A sum of squares for three coupled anharmonic coordinates

(a) A particle in three dimensions has H = −∇² + V with V = 4x⁴ − x²y²/4 + 9y⁴ + 4y²z² − 2xz + y² + z² (ħ²/2m = 1). E₀ is its lowest energy. Enclose E₀ between a sum of squares and a Gaussian.
(b) As in (a), with V = 4x⁴ − x²y²/2 + 9y⁴ + 4y²z² − 2xz + y² + z².
(c) As in (a), with V = 4x⁴ − x²y² + 9y⁴ + 4y²z² − 2xz + y² + z².

Bounds are rounded outwards (lower ones down, upper ones up). Gaps and percentages come from the rounded numbers as printed.

(a) For any real vector field W, H = ΣAᵢ†Aᵢ + U with Aᵢ = ∂ᵢ + Wᵢ and U = V + div W − |W|². So E₀ ≥ min U.

W = (3x/4, 3y/4, 3z/4) has div W = 9/4 and |W|² = 9x²/16 + 9y²/16 + 9z²/16, so
  U = 4x⁴ − x²y²/4 + 9y⁴ + 4y²z² − 9x²/16 − 2xz + 7y²/16 + 7z²/16 + 9/4
    = 4(x² − y²/8 − 319/896)² + (143/16)(y² − 3/1232)² + 3x²y²/4 + 4y²z² + (16/7)(x − 7z/16)² + y²/8 + 15031/8624
and E₀ ≥ 15031/8624 > 1.74.

W = (4x/3, 7y/3, 2z/3) has div W = 13/3 and |W|² = 16x²/9 + 49y²/9 + 4z²/9, so
  U = 4x⁴ − x²y²/4 + 9y⁴ + 4y²z² − 16x²/9 − 2xz − 40y²/9 + 5z²/9 + 13/3
    = 4(x² − y²/32 − 65/144)² + (2303/256)(y² − 250/987)² + 4y²z² + (11/6)(x − 6z/11)² + z²/99 + 11197/3807
and E₀ ≥ 11197/3807 > 2.94.

W = (11x/6 − z/3, 13y/6, 5z/6 − x/3) has div W = 29/6 and |W|² = 125x²/36 − 16xz/9 + 169y²/36 + 29z²/36, so
  U = 4x⁴ − x²y²/4 + 9y⁴ + 4y²z² − 125x²/36 − 2xz/9 − 133y²/36 + 7z²/36 + 29/6
    = 4(x² − y²/32 − 131/288)² + (2303/256)(y² − 4387/20727)² + 4y²z² + (1/6)(x − 2z/3)² + 13z²/108 + 99565/27636
and E₀ ≥ 99565/27636 > 3.60.

Upper bound. Let ψ² be Gaussian with covariance C = [[α, 0, κ], [0, β, 0], [κ, 0, δ]] and mean 0, so that its kinetic energy is tr C⁻¹/4. Here ⟨V⟩ = 12α² − αβ/4 + 27β² + 4βδ − 2κ + β + δ. With α = 1/4, β = 3/20, δ = 2/5 and κ = 3/50, E₀ ≤ (250/241 + 5/3 + 625/964) + (3/4 − 3/320 + 243/400 + 6/25 − 3/25 + 3/20 + 2/5) < 5.38.

So 3.60 ≤ E₀ ≤ 5.38, a gap of 33% of the zero-point energy (5.33). Numerically (uncertified) E₀ ≈ 5.269. On the same scale the lower bounds 1.74, 2.94 and 3.60 miss it by 66%, 44% and 31%, and the upper by 2.1%.

(b) W = (2x/3, 2y/3, 2z/3) has div W = 2 and |W|² = 4x²/9 + 4y²/9 + 4z²/9, so
  U = 4x⁴ − x²y²/2 + 9y⁴ + 4y²z² − 4x²/9 − 2xz + 5y²/9 + 5z²/9 + 2
    = 4(x² − y²/16 − 101/360)² + (575/64)(y² + 26/1125)² + 4y²z² + (9/5)(x − 5z/9)² + 9452/5625
and E₀ ≥ 9452/5625 > 1.68.

W = (4x/3, 7y/3, 2z/3) has div W = 13/3 and |W|² = 16x²/9 + 49y²/9 + 4z²/9, so
  U = 4x⁴ − x²y²/2 + 9y⁴ + 4y²z² − 16x²/9 − 2xz − 40y²/9 + 5z²/9 + 13/3
    = 4(x² − y²/16 − 65/144)² + (575/64)(y² − 269/1035)² + 4y²z² + (11/6)(x − 6z/11)² + z²/99 + 1808/621
and E₀ ≥ 1808/621 > 2.91.

W = (13x/8 − 3z/8, 17y/8, 7z/8 − 3x/8) has div W = 37/8 and |W|² = 89x²/32 − 15xz/8 + 289y²/64 + 29z²/32, so
  U = 4x⁴ − x²y²/2 + 9y⁴ + 4y²z² − 89x²/32 − xz/8 − 225y²/64 + 3z²/32 + 37/8
    = 4(x² − y²/16 − 97/256)² + (575/64)(y² − 81/368)² + 4y²z² + (1/4)(x − z/4)² + y²/4 + 5z²/64 + 85151/23552
and E₀ ≥ 85151/23552 > 3.61.

Upper bound. Here ⟨V⟩ = 12α² − αβ/2 + 27β² + 4βδ − 2κ + β + δ. With α = 1/4, β = 3/20, δ = 2/5 and κ = 3/50, E₀ ≤ (250/241 + 5/3 + 625/964) + (3/4 − 3/160 + 243/400 + 6/25 − 3/25 + 3/20 + 2/5) < 5.37.

So 3.61 ≤ E₀ ≤ 5.37, a gap of 33% of the zero-point energy (5.32). Numerically (uncertified) E₀ ≈ 5.259. On the same scale the lower bounds 1.68, 2.91 and 3.61 miss it by 67%, 44% and 31%, and the upper by 2.1%.

(c) W = (2x/3, 2y/3, 2z/3) has div W = 2 and |W|² = 4x²/9 + 4y²/9 + 4z²/9, so
  U = 4x⁴ − x²y² + 9y⁴ + 4y²z² − 4x²/9 − 2xz + 5y²/9 + 5z²/9 + 2
    = 4(x² − 7y²/40 − 101/360)² + (3551/400)(y² − 1/477)² + 2x²y²/5 + 4y²z² + (9/5)(x − 5z/9)² + y²/5 + 4019/2385
and E₀ ≥ 4019/2385 > 1.68.

W = (5x/3, 7y/3, 2z/3) has div W = 14/3 and |W|² = 25x²/9 + 49y²/9 + 4z²/9, so
  U = 4x⁴ − x²y² + 9y⁴ + 4y²z² − 25x²/9 − 2xz − 40y²/9 + 5z²/9 + 14/3
    = 4(x² − y²/8 − 43/72)² + (143/16)(y² − 11/39)² + 4y²z² + 2(x − z/2)² + z²/18 + 2663/1053
and E₀ ≥ 2663/1053 > 2.52.

W = (5x/3 − z/3, 13y/6, 5z/6 − x/3) has div W = 14/3 and |W|² = 26x²/9 − 5xz/3 + 169y²/36 + 29z²/36, so
  U = 4x⁴ − x²y² + 9y⁴ + 4y²z² − 26x²/9 − xz/3 − 133y²/36 + 7z²/36 + 14/3
    = 4(x² − y²/8 − 29/72)² + (143/16)(y² − 295/1287)² + 4y²z² + (1/3)(x − z/2)² + z²/9 + 9133/2574
and E₀ ≥ 9133/2574 > 3.54.

Upper bound. Here ⟨V⟩ = 12α² − αβ + 27β² + 4βδ − 2κ + β + δ. With α = 1/4, β = 1/6, δ = 1/2 and κ = 1/15, E₀ ≤ (225/217 + 3/2 + 225/434) + (3/4 − 1/24 + 3/4 + 1/3 − 2/15 + 1/6 + 1/2) = 46701/8680 < 5.39.

So 3.54 ≤ E₀ ≤ 5.39, a gap of 35% of the zero-point energy (5.30). Numerically (uncertified) E₀ ≈ 5.240. On the same scale the lower bounds 1.68, 2.52 and 3.54 miss it by 67%, 51% and 32%, and the upper by 2.8%.